Which excitation classes a density-matrix bound needs: PtH₆²⁻, (12e, 9o)

The model geometry is Oh, with these bond lengths in Å: each Pt–H 1.63. H is the Coulomb Hamiltonian of 12 electrons in the 9 natural orbitals of a ¹Ag CASSCF/def2-SVP (core potential on Pt) solution, with 7 inner orbitals (1 ag, 2 b₁u, 2 b₂u, 2 b₃u) kept full. This finite model is defined by its integrals in double precision, and its lower bounds say nothing about the continuum.

Orbitals (D2h labels; main atomic weights; outer means beyond the valence shells):
1 (b₁g), 2 (b₂g), 3 (b₃g): Pt 5d
4 (ag): σ(Pt–H); H 1s 79%, Pt 6s 19%
5 (ag): σ(Pt–H); Pt 5d 64%, H2/H5 1s 20%
6 (ag): σ(Pt–H1, Pt–H4); Pt 5d 64%, H1/H4 1s 24%
7 (ag): σ*(Pt–H1, Pt–H4); H1/H4 1s 41%, Pt 5d 35%
8 (ag): σ*(Pt–H); Pt 5d 35%, H2/H5 1s 34%
9 (ag): partly outer Pt s

The determinant Φ with occupations |222222000⟩ lies at −121.6523 hartree. E is H's lowest singlet eigenvalue, in millihartree (mEh) from there, and −E will be called the correlation energy. If operators are sorted by whether each index is filled or empty in Φ, which classes tighten the lower bound?

Energy bounds are rounded outwards (lower ones down, upper ones up). The gaps and percentages that follow come from the printed numbers.

⟨H⟩ is linear in the one- and two-electron density matrices (the moments), so its minimum under conditions that every state obeys is a lower bound, here certified in interval arithmetic. The minimizing moments are called the optimum. With annihilators a, occupations n = a†a and their total N, ⟨B†B⟩ ≥ 0 for any linear combination B of monomials aa (D), a†a† (Q) or a†a (G). For aaa (T1) or a†aa (T2), the three-electron terms cancel in ⟨B†B + BB†⟩ ≥ 0. The moments are spin-invariant, and obey the sum rules ⟨X(N − 12)⟩ = ⟨XS_z⟩ = 0 for X = 1 or a†a.

Full CI (714 ¹Ag functions) gives a state Ψ with the leading weights |222222000⟩ 0.971, |222211110⟩ 0.0074, |222220200⟩ 0.0062, |222202020⟩ 0.0062, |222121101⟩ 0.0021, |222112011⟩ 0.0021 and occupations 1.999, 1.999, 1.999, 1.994, 1.976, 1.976, 0.026, 0.026, 0.007. Ψ proves E ≤ −39.3643 and is numerically exact, so a lower bound's gap to that is its own slack. DQG gives E ≥ −41.187 in 0.5 s, a gap of 1.8227 mEh, or 4.6% of the correlation energy.

Write o for an annihilator on the filled orbitals 1, 2, 3, 4, 5 and 6, and v for one on the empty 7, 8 and 9. The column Φ has ⟨B†B⟩, or ⟨B†B + BB†⟩, in Φ for a monomial B on distinct spin orbitals. Moments are uncertified. Barring one class of monomials from the B of DQG gives:
class | monomials | Φ | E ≥ without it | factor on the gap
oo (D) | C(12,2) = 66 | 1 | −42.21 | ×1.56
ov (D) | 12×6 = 72 | 0 | −41.223 | ×1.02
vv (D) | C(6,2) = 15 | 0 | −42.21 | ×1.56
o†o† (Q) | C(12,2) = 66 | 0 | −44.93 | ×3.05
o†v† (Q) | 12×6 = 72 | 0 | −43.04 | ×2.02
v†v† (Q) | C(6,2) = 15 | 1 | −44.15 | ×2.63
o†o (G) | 12×12 = 144 | 0 | −45.45 | ×3.34
o†v (G) | 12×6 = 72 | 0 | −166.8 | ×69.9
v†o (G) | 6×12 = 72 | 1 | −166.8 | ×69.9
v†v (G) | 6×6 = 36 | 0 | −44.09 | ×2.59

Without oo, the optimum violates D, for example on orbitals 5 [σ(Pt–H)], 7 [σ*(Pt–H1, Pt–H4)] and 8 [σ*(Pt–H)]. Take B₁ = a₅↓a₅↑, B₂ = a₇↓a₇↑ and B₃ = a₈↓a₈↑.
rounded mean of | Ψ | optimum
B₁†B₁ = n₅↑n₅↓ | 0.9830 | 0.9844
B₂†B₂ = n₇↑n₇↓ | 0.0076 | 0.0076
B₃†B₃ = n₈↑n₈↓ | 0.0076 | 0.0076
B₁†B₂ = a†₅↑a†₅↓a₇↓a₇↑ | −0.0129 | −0.0247
B₁†B₃ = a†₅↑a†₅↓a₈↓a₈↑ | −0.0789 | −0.0915
B₂†B₃ = a†₇↑a†₇↓a₈↓a₈↑ | 0.0025 | −0.0041
For B = B₁ + 4B₂ + 7B₃, the last column gives ⟨B†B⟩ = 0.9844 + 16×0.0076 + 49×0.0076 − 8×0.0247 − 14×0.0915 − 56×0.0041 = −0.2298, against 0.4092 in Ψ.

Without o†o†, the optimum violates Q, for example on orbitals 5 [σ(Pt–H)] and 8 [σ*(Pt–H)]. Take B₁ = a†₈↑a†₈↓ and B₂ = a†₅↑a†₅↓.
rounded mean of | Ψ | optimum
B₁†B₁ = (1−n₈↑)(1−n₈↓) = 1 − n₈↑ − n₈↓ + n₈↑n₈↓ | 0.982 | 0.981
B₂†B₂ = (1−n₅↑)(1−n₅↓) = 1 − n₅↑ − n₅↓ + n₅↑n₅↓ | 0.007 | 0.004
B₁†B₂ = a₈↓a₈↑a†₅↑a†₅↓ = a†₅↑a†₅↓a₈↓a₈↑ | −0.079 | −0.092
In the last column the cross term's size exceeds the Cauchy–Schwarz limit √(0.981×0.004) = 0.063. For B = B₁ + 8B₂, ⟨B†B⟩ = 0.981 + 64×0.004 − 16×0.092 = −0.235, against 0.166 in Ψ.

Without o†v, the optimum violates G, for example on orbitals 5 [σ(Pt–H)], 6 [σ(Pt–H1, Pt–H4)], 7 [σ*(Pt–H1, Pt–H4)] and 8 [σ*(Pt–H)]. Take B₁ = a†₇↑a₆↑, B₂ = a†₅↑a₈↑ and B₃ = a†₅↓a₈↓.
rounded mean of | Ψ | optimum
B₁†B₁ = n₆↑(1−n₇↑) = n₆↑ − n₆↑n₇↑ | 0.986 | 0.958
B₂†B₂ = (1−n₅↑)n₈↑ = n₈↑ − n₅↑n₈↑ | 0.011 | 0.040
B₃†B₃ = (1−n₅↓)n₈↓ = n₈↓ − n₅↓n₈↓ | 0.011 | 0.040
B₁†B₂ = a†₆↑a₇↑a†₅↑a₈↑ = −a†₅↑a†₆↑a₈↑a₇↑ | −0.032 | −0.197
B₁†B₃ = a†₆↑a₇↑a†₅↓a₈↓ = −a†₅↓a†₆↑a₈↓a₇↑ | −0.049 | −0.197
B₂†B₃ = a†₈↑a₅↑a†₅↓a₈↓ = −a†₅↓a†₈↑a₈↓a₅↑ | 0.004 | 0.000
For B = B₁ + 2B₂ + 2B₃, the last column gives ⟨B†B⟩ = 0.958 + 4×0.040 + 4×0.040 − 4×0.197 − 4×0.197 + 8×0.000 = −0.298, against 0.782 in Ψ.

Now add one three-index class to DQG. An eigenvalue is the least value of a condition's mean square over B with coefficients of norm 1, here at the DQG optimum (– if above −10⁻⁵).
class | monomials | Φ | eigenvalue | E ≥ | gap closed
ooo (T1) | C(12,3) = 220 | 1 | – | −41.187 | 0%
oov (T1) | C(12,2)×6 = 396 | 0 | −0.00072 | −41.172 | 0.8%
ovv (T1) | 12×C(6,2) = 180 | 0 | −0.00045 | −41.175 | 0.7%
vvv (T1) | C(6,3) = 20 | 1 | – | −41.187 | 0%
o†oo (T2) | 12×C(12,2) = 792 | 0 | −0.00020 | −41.170 | 0.9%
o†ov (T2) | 12×12×6 = 864 | 0 | −0.00081 | −40.823 | 20%
o†vv (T2) | 12×C(6,2) = 180 | 1 | – | −41.187 | 0%
v†oo (T2) | 6×C(12,2) = 396 | 1 | – | −41.187 | 0%
v†ov (T2) | 6×12×6 = 432 | 0 | −0.00049 | −41.149 | 2.1%
v†vv (T2) | 6×C(6,2) = 90 | 0 | – | −41.187 | 0%

Within o†ov, the DQG optimum violates T2, for example on orbitals 4, 5 [σ(Pt–H)], 6 [σ(Pt–H1, Pt–H4)] and 8 [σ*(Pt–H)]. Take B₁ = a†₅↓a₈↑a₄↑, B₂ = a†₄↓a₈↑a₅↑ and B₃ = a†₆↓a₈↑a₅↑ (braces are anticommutators).
rounded mean of | Ψ | DQG
{B₁†, B₁} = n₄↑(1−n₅↓)n₈↑ + (1−n₄↑)n₅↓(1−n₈↑) = n₅↓ − n₄↑n₅↓ + n₄↑n₈↑ − n₅↓n₈↑ | 0.00830 | 0.00979
{B₂†, B₂} = (1−n₄↓)n₅↑n₈↑ + n₄↓(1−n₅↑)(1−n₈↑) | 0.00101 | 0.00110
{B₃†, B₃} = n₅↑(1−n₆↓)n₈↑ + (1−n₅↑)n₆↓(1−n₈↑) | 0.00078 | 0.00004
{B₁†, B₂} = −[n₈↑ + (1−n₈↑)]a†₄↑a†₄↓a₅↓a₅↑ = −a†₄↑a†₄↓a₅↓a₅↑ | −0.00150 | −0.00223
{B₁†, B₃} = −[n₈↑ + (1−n₈↑)]a†₄↑a†₆↓a₅↓a₅↑ = −a†₄↑a†₆↓a₅↓a₅↑ | −0.00086 | −0.00072
{B₂†, B₃} = −[n₅↑n₈↑ − (1−n₅↑)(1−n₈↑)]a†₆↓a₄↓ = (1 − n₅↑ − n₈↑)a†₆↓a₄↓ | 0.00003 | −0.00028
For B = B₁ + 2B₂ + 4B₃, the last column gives ⟨B†B + BB†⟩ = 0.00979 + 4×0.00110 + 16×0.00004 − 4×0.00223 − 8×0.00072 − 16×0.00028 = −0.00433, against 0.01242 in Ψ. Alone, this 3×3 block gives E ≥ −41.185, closing 0.1% of the gap.

Two classes in the same B also bring their cross terms. The best six of the 21 pairs within T1 or T2:
pair | their separate shares | E ≥ | gap closed
o†ov with v†vv | 20% and 0% | −40.511 | 37%
o†ov with v†oo | 20% and 0% | −40.512 | 37%
o†oo with v†ov | 0.9% and 2.1% | −40.579 | 33%
o†ov with v†ov | 20% and 2.1% | −40.667 | 29%
o†oo with o†ov | 0.9% and 20% | −40.730 | 25%
o†ov with o†vv | 20% and 0% | −40.823 | 20%

Across o†ov and v†vv, the DQG optimum violates T2, for example on orbitals 4, 5 [σ(Pt–H)], 6 [σ(Pt–H1, Pt–H4)], 7 [σ*(Pt–H1, Pt–H4)], 8 [σ*(Pt–H)] and 9 [partly outer Pt s]. Take B₁ = a†₈↓a₇↓a₇↑, B₂ = a†₅↓a₉↓a₄↑ and B₃ = a†₅↓a₇↓a₆↑, with {B₁†, B₂} = 0.
rounded mean of | Ψ | DQG
{B₁†, B₁} = n₇↑n₇↓(1−n₈↓) + (1−n₇↑)(1−n₇↓)n₈↓ = n₈↓ + n₇↑n₇↓ − n₇↑n₈↓ − n₇↓n₈↓ | 0.01595 | 0.01567
{B₂†, B₂} = n₄↑(1−n₅↓)n₉↓ + (1−n₄↑)n₅↓(1−n₉↓) | 0.00252 | 0.00260
{B₃†, B₃} = (1−n₅↓)n₆↑n₇↓ + n₅↓(1−n₆↑)(1−n₇↓) | 0.00381 | 0.00213
{B₁†, B₃} = [n₇↓ + (1−n₇↓)]a†₅↓a†₇↑a₈↓a₆↑ = a†₅↓a†₇↑a₈↓a₆↑ | −0.00601 | −0.00555
{B₂†, B₃} = [(1−n₅↓) + n₅↓]a†₄↑a†₉↓a₇↓a₆↑ = a†₄↑a†₉↓a₇↓a₆↑ | 0.00074 | 0.00118
For B = B₁ − B₂ + 3B₃, the last column gives ⟨B†B + BB†⟩ = 0.01567 + 0.00260 + 9×0.00213 − 6×0.00555 − 6×0.00118 = −0.00294, against 0.01226 in Ψ. Alone, this 3×3 block gives E ≥ −41.183, closing 0.2% of the gap.

Across o†ov and v†oo, the DQG optimum violates T2, for example on orbitals 4, 5 [σ(Pt–H)], 6 [σ(Pt–H1, Pt–H4)] and 8 [σ*(Pt–H)]. Take B₁ = a†₈↓a₅↑a₄↑, B₂ = a†₄↓a₈↑a₅↑ and B₃ = a†₆↓a₈↑a₅↑.
rounded mean of | Ψ | DQG
{B₁†, B₁} = n₄↑n₅↑(1−n₈↓) + (1−n₄↑)(1−n₅↑)n₈↓ = n₈↓ + n₄↑n₅↑ − n₄↑n₈↓ − n₅↑n₈↓ | 0.98052 | 0.98064
{B₂†, B₂} = (1−n₄↓)n₅↑n₈↑ + n₄↓(1−n₅↑)(1−n₈↑) | 0.00101 | 0.00110
{B₃†, B₃} = n₅↑(1−n₆↓)n₈↑ + (1−n₅↑)n₆↓(1−n₈↑) | 0.00078 | 0.00004
{B₁†, B₂} = [n₅↑ + (1−n₅↑)]a†₄↑a†₄↓a₈↓a₈↑ = a†₄↑a†₄↓a₈↓a₈↑ | −0.01479 | −0.02267
{B₁†, B₃} = [n₅↑ + (1−n₅↑)]a†₄↑a†₆↓a₈↓a₈↑ = a†₄↑a†₆↓a₈↓a₈↑ | −0.00923 | −0.00500
{B₂†, B₃} = −[n₅↑n₈↑ − (1−n₅↑)(1−n₈↑)]a†₆↓a₄↓ = (1 − n₅↑ − n₈↑)a†₆↓a₄↓ | 0.00003 | −0.00028
For B = B₁ + 19B₂ + 38B₃, the last column gives ⟨B†B + BB†⟩ = 0.98064 + 361×0.00110 + 1444×0.00004 − 38×0.02267 − 76×0.00500 − 1444×0.00028 = −0.21028, against 1.25127 in Ψ. Alone, this 3×3 block gains next to nothing.

From the best pair, classes are added according to the eigenvalue that they expose at the last optimum.
added | eigenvalue | spin-adapted operators | E ≥ | gap over −E | DQG gap closed | seconds
o†ov, v†vv | −0.0014 | 360 | −40.511 | 2.9% | 37% | 1.6
v†oo | −0.00084 | 513 | −39.933 | 1.4% | 69% | 1.8
v†ov | −0.00044 | 675 | −39.789 | 1.1% | 77% | 4.0
o†oo | −0.00015 | 981 | −39.5370 | 0.44% | 91% | 7.8
o†vv | −0.00003 | 1053 | −39.4615 | 0.25% | 95% | 9.6
ooo, oov, ovv, vvv | not calculated | 1377 | −39.4615 | 0.25% | 95% | 9.5

With 26% of the operators, o†ov and v†vv bring 39% of what all of T1 and T2 bring.